The saturation field of the spin-1 Heisenberg ladder with unequal legs, and with four-spin exchange

Each cell n ∈ ℤ has spins aₙ and bₙ of length 1 (ħ = 1), and

H = H₀ − h Sᶻ_total, with H₀ = Σₙ [aₙ·aₙ₊₁ + 0.5 bₙ·bₙ₊₁ + 0.75 aₙ·bₙ − 0.5 (aₙ·aₙ₊₁)(bₙ·bₙ₊₁)].

Bracket h_sat, the least h at which the polarized state is a ground state.

Bounds and percentage ranges are rounded outwards (lower ends down, upper ends up). Excesses come from the printed numbers.

The polarized state has ⟨H₀⟩ = 1 + 0.5 × 1 + 0.75 × 1 − 0.5 × 1 = 1.75 per cell. A magnon (one spin lowered by a step) of momentum k costs an eigenvalue of h + T, where the Hermitian matrix T has

T_aa = −1.75 + cos k, T_bb = −0.75, T_ab = 0.75.

With u = cos k, det(h + T) = h² + uh − 2.5h − 0.75u + 0.75. This is h(h − 1.5) at k = 0 and (h − 3)(h − 0.5) at k = π. Over all k, the largest root in h occurs at k = π. Below it a magnon lowers the energy, so h_sat ≥ h₁ = 3, where det(h + T) = 2.25(u + 1).

N magnons that change H₀ by E prove h_sat ≥ −E/N. A site named twice is lowered twice. On Bloch sums of the magnon pairs a₁b₁, a₁a₂, a₁b₂ and b₁a₂ with momentum 0, H₀ changes by [[−3.75, 0, 1.5, 1.5], [0, −3, 0.75, 0.75], [1.5, 0.75, −3, −0.5], [1.5, 0.75, −0.5, −3]], with lowest level at most −5.9387, so h_sat ≥ 2.9693, not yet above h₁. Each row below limits the span from the first magnon to the last, in sites ordered a₁, b₁, a₂, …, which cramps the larger N.

N | greatest span | states | momentum | mean span | h_sat ≥ | above h₁?
2 | 48 | 98 | 0 | 1.7 | 3.2139 | yes
3 | 24 | 648 | π | 3.4 | 3.2823 | yes
4 | 12 | 860 | 0 | 5.5 | 3.2806 | yes
5 | 8 | 756 | π | 5.7 | 3.1970 | yes
6 | 6 | 432 | 0 | 5.2 | 2.8373 | no

The three magnons favour a₁b₁a₂ (9.9%), a₁a₂b₂ (9.9%) and a₁b₂a₃ (9.2%), with the rest spread over other configurations. A matrix-product state of bond dimension 16 has ⟨H₀⟩ ≤ −1.39534 and ⟨Sᶻ⟩ ≥ 1.06099 per cell, which gives h_sat ≥ (1.75 + 1.39534)/(2 − 1.06099) ≥ 3.3496.

From above, H is the sum of the translates of

K = a₁·a₂ + (1/2) b₁·b₂ + (3/8) (a₁·b₁ + a₂·b₂) − (1/2) (a₁·a₂)(b₁·b₂) − h[(1/2) (aᶻ₁ + aᶻ₂ + bᶻ₁ + bᶻ₂)],

whose polarized state lies below all its states with 1, 2, 3 and 4 magnons beyond h ≈ 3.000, 3.7802, 3.765 and 3.507 respectively (no larger number needs more than the highest of these), so h_sat ≤ 3.781. Longer runs of sites, and added terms that cancel between translates, give these upper bounds:

best cluster tried of each length | equal shares | best terms added | excess over 3.3496 | time
a₁…b₂ | 3.781 | 3.781 | 13% | 0.1 s
a₁…a₃ | 4.162 | 3.583 | 7.0% | 0.3 s
a₁…b₃ | 3.881 | 3.463 | 3.4% | 1 s

So 3.3496 ≤ h_sat ≤ 3.463, which exceeds h₁ by 11.6 to 15.5%. The lower bound comes from the matrix-product state, and the upper from the row a₁…b₃, by separate certificates that are not printed.

With coupling g on (aₙ·aₙ₊₁)(bₙ·bₙ₊₁), and 2, 3 and 4 magnons kept within spans of only 32, 16 and 10 sites, which can understate or hide their binding:

g | h₁ | reached at | from 2 to 4 magnons | best upper bound on a₁…b₃
−0.25 | 4 | k = π | not needed | 4.0001
−0.75 | 2 | k = π | 3.1530 (N = 4) | 3.4511
−1 | 1.5 | k = 0 | 3.1791 (N = 4) | 3.5184
−1.5 | 1.5 | k = 0 | 3.3814 (N = 4) | 3.7083
−2 | 1.5 | k = 0 | 3.6507 (N = 4) | 3.9773